A one-dimensional cluster ABCD with contact forces

The real line holds one particle A of mass 2, one particle B of mass 1, one particle C of mass 2 and one particle D of mass 1. H = Σpᵢ²/2mᵢ + Σgᵢⱼδ(xᵢ − xⱼ) over six pairs (ħ = 1), where g(AB) = −3, g(AC) = −2, g(AD) = 0, g(BC) = 1, g(BD) = −2 and g(CD) = 1. Is ABCD stable, and where is the bottom E of its spectrum?

Decimal bounds, including those on the margin of stability, are rounded outwards (lower ones down, upper ones up). Percentages come from the printed bounds.

A pair of reduced mass μ has the cusp exp(−κ|x|), with κ = −μg: κ(AB) = 3 × 2/3 = 2, κ(AC) = 2 × 1 = 2, κ(AD) = 0 × 2/3 = 0, κ(BC) = −1 × 2/3 = −2/3, κ(BD) = 2 × 1/2 = 1 and κ(CD) = −1 × 2/3 = −2/3. So AB is bound at −½ × 2 × 3 = −3, AC is bound at −½ × 2 × 2 = −2 and BD is bound at −½ × 1 × 2 = −1.

Hall–Post: the internal kinetic energy is the sum of the pairs' relative ones with weights (mᵢ + mⱼ)/6, and each weight divides that pair's energy. Dropping the BC and CD repulsion leaves E ≥ −3/(1/2) − 2/(2/3) − 1/(1/3) = −12.

Barta: E is at least the least Hψ/ψ of any positive ψ. The product ψ of the six cusps cancels every δ, and decays in each gap at the rate a = Σκ of the pairs spanning it. With vᵢ = −∂ᵢ ln ψ/mᵢ, the twelve orderings up to reflection have
ordering | a | v | Hψ/ψ = −Σ½mv² | probability, rounded to sum to 1
ABCD | 4, 7/3, 1/3 | −2, 5/3, 1, 1/3 | −58/9 | 0.0274
ABDC | 4, 7/3, 2/3 | −2, 5/3, 5/3, 1/3 | −62/9 | 0.0137
ACBD | 4, 2/3, 1/3 | −2, 5/3, 1/3, 1/3 | −62/9 | 0.0957
ACDB | 4, 2/3, 7/3 | −2, 5/3, −5/3, 7/3 | −98/9 | 0.0137
ADBC | 4, 13/3, 2/3 | −2, −1/3, 11/3, 1/3 | −98/9 | 0.0074
ADCB | 4, 13/3, 7/3 | −2, −1/3, 1, 7/3 | −70/9 | 0.0021
BACD | 7/3, 7/3, 1/3 | −7/3, 0, 1, 1/3 | −34/9 | 0.0469
BADC | 7/3, 7/3, 2/3 | −7/3, 0, 5/3, 1/3 | −38/9 | 0.0234
BCAD | 7/3, 13/3, 1/3 | −7/3, −1, 2, 1/3 | −70/9 | 0.0252
BDAC | 7/3, 2/3, 2/3 | −7/3, 5/3, 0, 1/3 | −38/9 | 0.0820
CABD | 2/3, 2/3, 1/3 | −1/3, 0, 1/3, 1/3 | −2/9 | 0.5742
CBAD | 2/3, 13/3, 1/3 | −1/3, −11/3, 2, 1/3 | −98/9 | 0.0883
The least value, in ACDB, ADBC and CBAD, proves E ≥ −98/9 ≥ −10.8889. The probabilities go as 1/Πa, and averaging with their unrounded values gives E ≤ −37/12 ≤ −3.0833.

The v need not be a gradient. Squaring ∂ᵢ + mᵢvᵢ proves E ≥ −max Σ½mv² whenever the separation speeds of two neighbours, before and after their exchange, add up to at least −2g: 6 for AB, 4 for AC, 0 for AD, −2 for BC, 4 for BD and −2 for CD. The optimum rounds to this, with v reversed and negated in mirror images.
ordering | v | Σ½mv²
ABCD | −1.85, 1.41, 0.88, 0.53 | 5.3314
ABDC | −1.71, 1.21, 1.83, 0.18 | 5.363
ACBD | −1.76, 1.3, −0.17, 1.07 | 5.3745
ACDB | −1.32, 1.31, −1.38, 1.38 | 5.3629
ADBC | −1.12, −0.57, 2.81, 0 | 5.3649
ADCB | −1.73, 0.09, 0.83, 1.72 | 5.16505
BACD | −2.79, −0.05, 1.14, 0.59 | 5.3682
BADC | −2.76, 0.32, 1.67, 0.22 | 5.35405
BCAD | −1.5, −1.03, 1.78, 0 | 5.3543
BDAC | −2.66, 1.06, −0.29, 1.08 | 5.3501
CABD | −1.37, −0.43, 1.67, 1.95 | 5.3575
CBAD | −0.21, −2.68, 1.22, 0.67 | 5.34815
In CBAD, for instance, CB has −2.47 + 0.47 = −2 with BCAD, BA has 3.9 + 2.1 = 6 with CABD and AD has −0.55 + 0.55 = 0 with CBDA. Hence E ≥ −5.3745.

For an upper bound, let the rate in a gap depend freely on the two groups that it separates: a = 3.8 for A–BCD, 2.5 for B–ACD, 1.5 for C–ABD, 0.98 for D–ABC, 2.7 for AB–CD, 1.9 for AC–BD and 4.1 for AD–BC.
ordering | probability, rounded to sum to 1 | v | Σ½mv² | contacts Σga
ABCD | 0.0689 | −1.9, 1.1, 0.86, 0.98 | 5.435 | −11.4 + 2.7 + 0.98 = −7.72
ABDC | 0.0450 | −1.9, 1.1, 1.2, 0.75 | 5.498 | −11.4 − 5.4 + 1.5 = −15.3
ACBD | 0.0979 | −1.9, 0.95, 0.92, 0.98 | 5.416 | −7.6 + 1.9 − 1.96 = −7.66
ACDB | 0.0384 | −1.9, 0.95, −0.6, 2.5 | 7.818 | −7.6 + 1.9 − 5 = −10.7
ADBC | 0.0296 | −1.9, −0.3, 2.6, 0.75 | 7.598 | −8.2 + 1.5 = −6.7
ADCB | 0.0178 | −1.9, −0.3, 0.8, 2.5 | 7.420 | 4.1 + 2.5 = 6.6
BACD | 0.1047 | −2.5, −0.1, 0.86, 0.98 | 4.355 | −7.5 − 5.4 + 0.98 = −11.92
BADC | 0.0684 | −2.5, −0.1, 1.2, 0.75 | 4.418 | −7.5 + 1.5 = −6
BCAD | 0.0690 | −2.5, −0.8, 1.56, 0.98 | 6.679 | 2.5 − 8.2 = −5.7
BDAC | 0.0972 | −2.5, 0.6, 0.2, 0.75 | 3.908 | −5 − 3 = −8
CABD | 0.2481 | −0.75, −0.2, 0.92, 0.98 | 1.506 | −3 − 5.7 − 1.96 = −10.66
CBAD | 0.1150 | −0.75, −2.6, 1.56, 0.98 | 6.856 | 1.5 − 12.3 = −10.8
The unrounded entries give E ≤ −4.6081, and sums of 3, 8 and 24 such functions give −4.6872, −4.7779 and −4.8289 (1.2 s).

Against E ≤ −4.8289, relative gaps are 149% for Hall–Post, 125% for Barta and 11% for the unrounded v, whose bound is −5.3573 (30 ms). Dropping the BC repulsion lowers that to −6.054. Dropping the CD repulsion lowers that to −5.676. Uncertified, the optimum's multipliers (and the trial state) give probability 0.150 (0.208) to CABD, 0.174 (0.122) to CBAD and 0.061 (0.111) to BACD, the trial state's three likeliest orderings, while ⟨δ⟩ is 1.88 (1.86) for AB, 1.65 (1.63) for AC, 0.58 (0.70) for AD, 0.36 (0.71) for BC, 1.13 (0.97) for BD and 0.12 (0.40) for CD.

The same bound on the fragments gives thresholds of at least −4.4390 for D + ABC, at least −4.3159 for C + ABD, −3 for AB + CD, −3 for AC + BD, at least −2.0001 for B + ACD, at least −1.0001 for A + BCD and 0 for AD + BC. So ABCD is stable, by at least 0.3899, or about 8.1% of |E|.